Closed walks for free fermions on an infinite decorated chain of four sites per cell

Each site has one fermion mode, and the number of particles is free. H is the sum of h over all shifts of the site numbers by multiples of 4. Enclose the ground-state energy per cell, e₀, for
  (a) h = (−c₁†c₃ − c₂†c₄ − c₂†c₅ − c₂†c₆ − c₃†c₄ − c₃†c₇ − c₄†c₈ + h.c.)
  (b) h = (c₁†c₃ − 2c₂†c₄ − 2c₂†c₅ + c₂†c₆ − c₃†c₄ + c₃†c₇ − 2c₄†c₈ + h.c.) − c₁†c₁ + c₂†c₂ − c₃†c₃ − c₄†c₄
  (c) h = (−c₁†c₃ − c₂†c₄ − c₂†c₅ − c₂†c₆ − c₃†c₄ − c₃†c₇ − c₄†c₈ + h.c.) − c₁†c₁ + c₂†c₂ − c₃†c₃ + c₄†c₄

Bounds, including intermediate ones, are rounded outwards (lower ones down, upper ones up). Percentages come from the rounded numbers as printed.

(a) Let T be the one-particle matrix, with traces per cell. Filling its negative levels gives e₀ = (tr T − S)/2, with S = tr |T|. S is bounded through the traces of powers of T, which are sums over closed walks. Here tr T = 0. Applied to each site's unit vector, T, T² and T³ give the nonzero amplitudes (with × marking repeats)
  site 1: {−1 ×2}, {1 ×6, 2}, {−5 ×2, −2 ×6, −1 ×6}
  site 2 (and 3, in another order): {−1 ×4}, {1 ×6, 2 ×2, 4}, {−9, −8 ×2, −5, −3 ×4, −2 ×2, −1 ×6}
  site 4: {−1 ×4}, {1 ×4, 2 ×4, 4}, {−9 ×4, −3 ×4, −2 ×4, −1 ×4}
Their squared norms add up to tr T² = 2 + 2·4 + 4 = 14, tr T⁴ = 10 + 2·30 + 36 = 106 and tr T⁶ = 80 + 2·284 + 380 = 1028. By Hölder's inequality, √((tr T²)³/tr T⁴) ≤ S ≤ √(n tr T²) for n sites. That is √(14³/106) ≤ S ≤ √(4·14), or 5.0879 ≤ S ≤ 7.4834.

By the rows' sums of absolute values, every level has a size x between 0 and 4. Sum over the levels a polynomial that is nonnegative there, and whose only odd power is x:
  (2x − 3)²(4 − x)(x + 7) = −4x⁴ + 139x² − 363x + 252, so S ≤ (−4·106 + 139·14 + 252·4)/363 = 230/33 ≤ 6.9697
  (2x² − 9x + 8)²(4x² + 36x + 97) = 16x⁶ − 456x⁴ + 6033x² − 11664x + 6208, so S ≤ (16·1028 − 456·106 + 6033·14 + 6208·4)/11664 ≤ 6.6364
  x(2x − 5)²(4 − x)(36x² + 324x + 845) = −144x⁶ + 4504x⁴ − 56325x² + 84500x, so S ≥ (144·1028 − 4504·106 + 56325·14)/84500 ≥ 5.4338
Finally, e₀ = −S/2.

Hence −3.3182 ≤ e₀ ≤ −2.7169, a gap of 22% of the upper bound's depth below the spectrum's mean (at 0). A grid of wavevectors gives −3.168 (uncertified).

(b) Here tr T = −2. Applied to each site's unit vector, T, T² and T³ give the nonzero amplitudes
  site 1: {−2, −1, 1}, {−2 ×3, −1, 1 ×2, 4, 6}, {−24, −8, −7, −4, −3 ×2, −2 ×3, −1, 1 ×3, 5 ×2, 11}
  site 2: {−2 ×2, 1 ×3}, {−2 ×3, 1 ×2, 2 ×5, 11}, {−32, −24, −6 ×4, −4 ×2, −2 ×3, 1 ×2, 2, 3 ×2, 14 ×2, 15}
  site 3: {−1 ×2, 1 ×3}, {−2 ×4, 1 ×6, 2 ×2, 5}, {−15, −13, −7, −6, −4, −3 ×6, 1 ×5, 2, 8 ×2, 11}
  site 4: {−2 ×3, −1 ×2}, {−1, 1 ×2, 2 ×3, 4 ×5, 14}, {−45 ×2, −32 ×2, −15, −12 ×2, −8 ×2, −6 ×3, −4 ×2, −3 ×4, −1, 1 ×2}
So tr T² = 6 + 11 + 5 + 14 = 36, tr T⁴ = 67 + 155 + 55 + 291 = 568 and tr T⁶ = 910 + 2429 + 807 + 6918 = 11064. By Hölder's inequality, √(36³/568) ≤ S ≤ √(4·36), or 9.0631 ≤ S ≤ 12.

Now x ≤ 8:
  (x − 3)²(8 − x)(x + 14) = −x⁴ + 139x² − 726x + 1008, so S ≤ (−568 + 139·36 + 1008·4)/726 = 4234/363 ≤ 11.6640
  (x² − 7x + 10)²(x² + 14x + 59) = x⁶ − 68x⁴ + 2211x² − 6860x + 5900, so S ≤ (11064 − 68·568 + 2211·36 + 5900·4)/6860 ≤ 11.0257
  x(x − 4)²(8 − x)(x² + 16x + 72) = −x⁶ + 104x⁴ − 3712x² + 9216x, so S ≥ (11064 − 104·568 + 3712·36)/9216 ≥ 9.2907
Finally, e₀ = (−2 − S)/2.

Hence −6.5129 ≤ e₀ ≤ −5.6453, a gap of 19% of the upper bound's depth below the spectrum's mean (at −1). A grid of wavevectors gives −6.211.

(c) Here tr T = 0. Applied to each site's unit vector, T, T² and T³ give the nonzero amplitudes
  site 1: {−1 ×3}, {1 ×6, 2, 3}, {−8, −6, −5, −4, −3 ×2, −2 ×4, −1 ×5, 1}
  site 2: {−1 ×4, 1}, {−2 ×3, 1 ×6, 2 ×2, 5}, {−12, −11 ×2, −6, −4, −3 ×3, −2, −1 ×5, 1, 3 ×2, 5, 6, 11}
  site 3: {−1 ×5}, {1 ×6, 2 ×5, 5}, {−11 ×3, −10, −8, −4 ×2, −3 ×6, −2, −1 ×6}
  site 4: {−1 ×4, 1}, {−2 ×3, 1 ×4, 2 ×4, 5}, {−12 ×3, −10, −3 ×5, −2 ×2, −1 ×4, 3 ×2, 5, 6, 11}
So tr T² = 3 + 5 + 5 + 5 = 18, tr T⁴ = 19 + 51 + 51 + 57 = 178 and tr T⁶ = 181 + 675 + 623 + 789 = 2268. By Hölder's inequality, √(18³/178) ≤ S ≤ √(4·18), or 5.7239 ≤ S ≤ 8.4853.

Now x ≤ 5:
  (x − 2)²(5 − x)(x + 9) = −x⁴ + 57x² − 196x + 180, so S ≤ (−178 + 57·18 + 180·4)/196 = 8
  (x² − 5x + 5)²(x² + 10x + 30) = x⁶ − 35x⁴ + 575x² − 1250x + 750, so S ≤ (2268 − 35·178 + 575·18 + 750·4)/1250 = 7.5104
  x(x − 3)²(5 − x)(11x² + 121x + 384) = −11x⁶ + 518x⁴ − 9531x² + 17280x, so S ≥ (11·2268 − 518·178 + 9531·18)/17280 ≥ 6.0359
Finally, e₀ = −S/2.

Hence −3.7552 ≤ e₀ ≤ −3.0179, a gap of 24% of the upper bound's depth below the spectrum's mean (at 0). A grid of wavevectors gives −3.572.